Cutting a C₁₄H₁₂ non-Kekulé diradical with two hexagons into fragments: lower bounds in the extended Hubbard model

The molecule is C₁₄H₁₂, with the SMILES [CH2]c1cc([CH2])cc(-c2ccccc2)c1. Its 14 carbons, numbered in that order, have one π orbital each, and the 15 bonds are 1–2–3–4–5, 6–7–…–13, 2–14, 4–6, 7–14 and 8–13. The Hamiltonian is H = −t Σ hᵢⱼ + U Σ nᵢ↑nᵢ↓ + V Σ (nᵢ − 1)(nⱼ − 1), where hᵢⱼ = Σσ (c†ᵢσ cⱼσ + h.c.) hops along a bond. Here t = 1, U = 12 and V = 1.5 on the bonds, so energies are in units of t.

We bound E₀, the lowest energy of this finite lattice model with 14 π electrons, using interacting pieces of at most six atoms.

Bounds are rounded outwards (lower ones down, upper ones up). Gaps and percentages come from the printed numbers.

From above, the best determinant found, with Sᶻ = 1, gives −2.818 and a matrix-product state of bond dimension 200 gives E₀ ≤ −3.665, with a hopping energy of −7.08. For a lower bound, put xᵢ = nᵢ − 1 and qᵢ = xᵢ²/2. Since Σxᵢ = 0, the on-site terms equal 12Σqᵢ. If H is cut into pieces, E₀ is at least the sum of their lowest eigenvalues, each taken over all electron numbers N and spins S (Anderson's bound).

Start with the bonds. Each term is shared equally among those of the 15 pieces that contain it. Like pieces share a row.

piece | how many | N, S | energy ≥
−h₁₂ + 12q₁ + 4q₂ + (3/2)x₁x₂ | 2 | 2, 0 | −0.56609
−h₂₃ + 4q₂ + 6q₃ + (3/2)x₂x₃ | 8 | 2, 0 | −0.90754
−h₇₈ + 4(q₇ + q₈) + (3/2)x₇x₈ | 1 | 2, 0 | −1.10850
−h₉,₁₀ + 6(q₉ + q₁₀) + (3/2)x₉x₁₀ | 4 | 2, 0 | −0.76040

So E₀ ≥ −2×0.56609 − 8×0.90754 − 1.10850 − 4×0.76040 = −12.54260. The pieces' ground states disagree: ⟨q₂⟩ is 0.037 in {1, 2} but 0.085 in {2, 14} (the symmetry-averaged trial state has 0.031). Moving a little of a term to the piece where it contributes the higher energy raises the sum.

The next table tunes the shares, then adds a free-electron piece that spans the whole graph (its minimum is −Σ|one-electron levels|), and then lets overlapping pieces trade terms Sᵢ·Sⱼ, xᵢxⱼ and longer hops that cancel in the sum. A piece that lies inside a larger one is dropped. A linking piece is a bond that those rings miss, with its neighbours if that makes at most six.

pieces | how many | atoms in each | equal | tuned | free piece | trades | gap/hopping energy | seconds
bonds | 15 | 2 | −12.543 | −12.211 | −11.580 | −11.580 | 112% | 1.5
stars (an atom and its neighbours) | 12 | 3–4 | −6.376 | −4.462 | −4.462 | −4.397 | 10% | 4.7
connected triples | 20 | 3 | −7.064 | −5.421 | −5.421 | −5.399 | 24% | 6.9
hexagons with linking pieces | 5 | 4–6 | −4.890 | −4.060 | −4.060 | −3.942 | 3.9% | 28
connected sets of four | 28 | 4 | −6.619 | −4.308 | −4.308 | −4.129 | 6.6% | 19
bonds with all their neighbours | 13 | 4–6 | −5.797 | −4.030 | −4.030 | −3.946 | 4.0% | 21

For the hexagons with linking pieces, the three steps remove 68%, 0% and 10% of the equal shares' gap.

Here is a whole certificate on the hexagons with linking pieces, with the shares from the column “trades” rounded. One piece is left with no terms. Copies are images under the symmetries of H. A piece's slack is its mean in the symmetry-averaged trial state less its bound.

piece | copies | N, S | energy ≥ | slack
−h₁₂ − 0.5h₂₃ − 0.43h₂,₁₄ + 12q₁ + 10.76q₂ + 0.52q₃ + 1.5x₁x₂ + 0.65x₂x₃ + 1.11x₂x₁₄ − 0.42x₃x₁₄ + 0.21S₂·S₃ + 0.22S₂·S₁₄ + 0.2S₃·S₁₄ | 2 | 4, 1 | −0.632 | 0.033
−0.5(h₂₃ + h₃₄ + h₆₇ + h₇,₁₄) − 0.57(h₂,₁₄ + h₄₆) + 1.24(q₂ + q₄) + 10.96q₃ + 11.39(q₆ + q₁₄) + 1.63q₇ + 0.85(x₂x₃ + x₃x₄) + 0.39(x₂x₁₄ + x₄x₆) + 0.42(x₃x₆ + x₃x₁₄) + 1.22(x₆x₇ + x₇x₁₄) + 0.71x₆x₁₄ − 0.21(S₂·S₃ + S₃·S₄) − 0.22(S₂·S₁₄ + S₄·S₆) − 0.2(S₃·S₆ + S₃·S₁₄) − 0.12(S₆·S₇ + S₇·S₁₄) − 0.11S₆·S₁₄ | 1 | 6, 2 | −0.500 | 0.101
−0.5(h₆₇ + h₇,₁₄) − h₇₈ − 0.36(h₈₉ + h₈,₁₃) + 0.61(q₆ + q₁₄) + 10.37q₇ + 12.09q₈ + 0.36(q₉ + q₁₃) + 0.28(x₆x₇ + x₇x₁₄) − 0.71x₆x₁₄ + 1.5x₇x₈ + 2.22(x₈x₉ + x₈x₁₃) − 0.3x₉x₁₃ + 0.12(S₆·S₇ + S₇·S₁₄) + 0.11S₆·S₁₄ + 0.19(S₈·S₉ + S₈·S₁₃) + 0.28S₉·S₁₃ | 1 | 6, 0 | −0.869 | 0.097
−0.64(h₈₉ + h₈,₁₃) − (h₉,₁₀ + h₁₀,₁₁ + h₁₁,₁₂ + h₁₂,₁₃) − 0.09q₈ + 11.64(q₉ + q₁₃) + 12(q₁₀ + q₁₁ + q₁₂) − 0.72(x₈x₉ + x₈x₁₃) + 1.5(x₉x₁₀ + x₁₀x₁₁ + x₁₁x₁₂ + x₁₂x₁₃) + 0.3x₉x₁₃ − 0.19(S₈·S₉ + S₈·S₁₃) − 0.28S₉·S₁₃ | 1 | 5, 1/2 or 7, 1/2 | −1.316 | 0.020

So E₀ ≥ −2×0.632 − 0.500 − 0.869 − 1.316 = −3.949. The slacks of all copies add up to 0.284, which is this certificate's gap, and 36% of that lies in the piece on {2, 3, 4, 6, 7, 14}. The best entry in the table of all the cuts gives −3.942 ≤ E₀ ≤ −3.665.